Boundary terms in a cluster bound for the Kondo lattice model on the chain at n = 3/4

Spin-½ electrons move on an infinite one-dimensional lattice. Each site i also has a localized spin ½, labelled i′. The bonds are j–(j+1). Each site has two bonds.

  H = −Σ_bonds t T_ij + Σ_sites J_K S_i·S_i′,

with T_ij = Σ_σ (c†_iσ c_jσ + h.c.), n_i = n_i↑ + n_i↓ and S_i the spin at i. Here t = 1 and J_K = 0.5. There are n = 3/4 electrons per site, and e is the ground-state energy per site.

Take 4 consecutive sites, numbered 1 to 4. Which equalities between the means of equivalent operators raise its lower bound on e most, starting from equal weights?

Bounds are rounded outwards (lower ones down, upper ones up). Gaps and percentages come from the printed numbers.

Averaging a ground state over the lattice's symmetries keeps its energy and gives equivalent terms equal means. So if a cluster operator h has the same total coefficient, for each type of term, as one cell of H − μ Σ n_i, then e − 0.75μ = ⟨h⟩, which is at least the lowest level λ of h over all sectors of particle number and Sᶻ. Each bound has its own best μ, and a cluster's means refer to a mixture of the lowest states of h with the right density. The cluster has the bonds 12 23 34. Equal weights give
  h = −(1/3)(T_12 + T_23 + T_34) + 0.125(S_1·S_1′ + S_2·S_2′ + S_3·S_3′ + S_4·S_4′) − μ[0.25(n_1 + n_2 + n_3 + n_4)],
and e ≥ −1.3448 at μ ≈ −0.83. The largest sector has 346 states. Some of the means that should agree are (uncertified)
  S_1·S_1′ −0.220, S_2·S_2′ −0.055;
  T_12 1.323, T_23 1.181;
  n_1 0.649, n_2 0.851.

Upper bounds come from trial states. Uncorrelated sites, filled at random so as to minimize just the on-site terms, have energy −0.28125. A Fermi sea among frozen local spins (hardly any net spin) gives e ≤ −1.1812. Matrix-product states of bond dimension 16, 40 and 100 give e ≤ −1.1889, −1.1950 and −1.1956. A gap is the distance from a lower bound to −1.1956, relative to the energy −0.28125 + 1.1956 ≈ 0.9144 gained over the uncorrelated sites.

If operators F and G are equivalent in the lattice, a multiple of F − G may be added to h, and the best one forces ⟨F⟩ = ⟨G⟩. Below, operators are averaged over the permutations generated by (1 4)(2 3). We write X_ij = Σ_σ (c†_iσ c_jσ + h.c.) n_i,−σ, Y_ij = Σ_σ (c†_iσ c_jσ + h.c.)(n_i,−σ − n_j,−σ)², S_ij = ½ c†_i σ c_j + h.c. (σ being the Pauli matrices) and R_kij = c†_k↑ c†_k↓ (c_i↓ c_j↑ + c_j↓ c_i↑) + h.c. For the five types of operator whose means disagree most, among simple ones on up to three orbitals, imposing just the most violated relation gives
  n_2 T_34 − n_1 T_23, with mean 0.298: e ≥ −1.3306;
  S_2′·S_23 − S_1′·S_12, with mean 0.293: e ≥ −1.3096;
  n_2 n_3 − n_1 n_2, with mean 0.233: e ≥ −1.3249;
  S_1′·S_23 − S_2′·S_34, with mean 0.207: e ≥ −1.3315;
  n_2 − n_1, with mean 0.202: e ≥ −1.3323.
Each step below makes such trials and keeps the best, reoptimizing all coefficients.
step | F | G | ⟨F⟩, ⟨G⟩ before | both after | lower bound | its rise as a share of the starting gap
1 | S_2′·S_23 | S_1′·S_12 | 0.060, −0.233 | −0.099 | −1.3096 | 24%
2 | n_2 T_34 | n_1 T_23 | 0.910, 0.681 | 0.767 | −1.3025 | 4.8%
3 | S_1′·S_13 | S_2′·S_24 | 0.167, −0.040 | 0.066 | −1.2931 | 6.3%
4 | S_2·S_2′ | S_1·S_1′ | −0.073, −0.170 | −0.096 | −1.2845 | 5.8%
5 | X_23 | X_12 | 0.503, 0.373 | 0.438 | −1.2801 | 2.9%
6 | n_1 S_2·S_2′ | n_2 S_3·S_3′ | −0.028, −0.082 | −0.043 | −1.2747 | 3.6%
7 | Y_12 | Y_23 | 0.803, 0.766 | 0.808 | −1.2743 | 0.3%
8 | R_234 | R_123 | 0.192, 0.171 | 0.185 | −1.2740 | 0.2%
9 | S_1′·S_2 | S_1·S_2′ | −0.011, −0.030 | −0.021 | −1.2738 | 0.1%

At step 4 the largest mismatch, 0.629 between S_2′·S_3′ and S_1′·S_2′, would have gained 0.0028, against 0.0086 for the one kept. Steps 1, 2, 3, 5, 6, 7, 8 and 9 bring in operators that h did not contain. Rounded to three decimals, the final certificate, at μ = −0.828, adds to h
  0.046(S_2′·S_23 − S_1′·S_12) + 0.113(n_2 T_34 − n_1 T_23) − 0.008(S_1′·S_13 − S_2′·S_24) + 0.224(S_2·S_2′ − S_1·S_1′) + 0.086(X_23 − X_12) + 0.144(n_1 S_2·S_2′ − n_2 S_3·S_3′) + 0.033(Y_12 − Y_23) + 0.026(R_234 − R_123) + 0.019(S_1′·S_2 − S_1·S_2′).
With 0, 1, 2, … electrons the lowest levels are about 0.00, −0.45, −0.653, −0.653, −0.653, −0.43, −0.11, 0.77, 1.66. The proved minimum gives e ≥ −0.6531 − 0.828 × 0.75 = −1.2741. A separate certificate, not shown, has less rounded coefficients, and its own minimum over all particle numbers gives −1.2738.

Optimizing the weights of H's terms imposes 3 relations and gives −1.2848. Whole families (on any orbitals, primed or not), with d_i = n_i↑ n_i↓ and P_ij = c†_i↑ c†_i↓ c_j↓ c_j↑ + h.c., add to that:
family | more relations | lower bound | share of that gap closed
+ n_k S_i·S_j | 14 | −1.2725 | 14%
+ S_k·S_ij | 5 | −1.2727 | 14%
+ S_i·S_j | 5 | −1.2738 | 12%
+ d_k S_i·S_j | 14 | −1.2759 | 10%
+ Y_ij | 1 | −1.2810 | 4.3%
+ X_ij | 3 | −1.2814 | 3.8%
+ n_i d_j | 3 | −1.2823 | 2.8%
+ d_k T_ij | 1 | −1.2830 | 2.0%
+ n_k T_ij | 1 | −1.2831 | 1.9%
+ d_i | 1 | −1.2832 | 1.8%
+ R_kij | 1 | −1.2843 | 0.6%
+ P_ij | 1 | −1.2844 | 0.4%
+ n_i n_j | 1 | −1.2845 | 0.3%
+ the families on up to two orbitals together | 16 | −1.2735 | 13%
+ the families on up to three orbitals together | 52 | −1.2722 | 14%
The first eight families' largest mismatches at the optimized weights are n_1 S_1′·S_3 −0.027 against n_2 S_2′·S_4 −0.166; S_2′·S_23 0.004 against S_2′·S_12 −0.183; S_1′·S_3 −0.021 against S_1·S_3′ −0.190; d_1 S_1′·S_3 −0.009 against d_2 S_2′·S_4 −0.037; Y_23 0.815 against Y_12 0.762; X_13 0.285 against X_24 0.246; n_1 d_3 0.072 against n_2 d_4 0.053; d_2 T_34 0.089 against d_1 T_23 0.067.
The family d_i d_j, with one relation, gains next to nothing alone and has no row. The last row took 3 s from a warm start, and the nine chosen relations reach 98% of its gain over their starting point.

The gap 0.0766 of the best bound splits among the terms of H by the difference of their uncertified means:
term | coefficient per site | mean in the bound | in the best trial state | part of the gap
S_i·S_i′ | 0.5 | −0.0770 | −0.0837 | −0.003
T_ij | −1 | 1.2336 | 1.1538 | 0.080

Result: −1.2722 ≤ e ≤ −1.1956, a gap of 8.4%. The lower bound comes from adding the families on up to three orbitals together, by a separate certificate that is not shown. The best mean-field energy found, −1.1812, is too high by 0.0144 to 0.0910.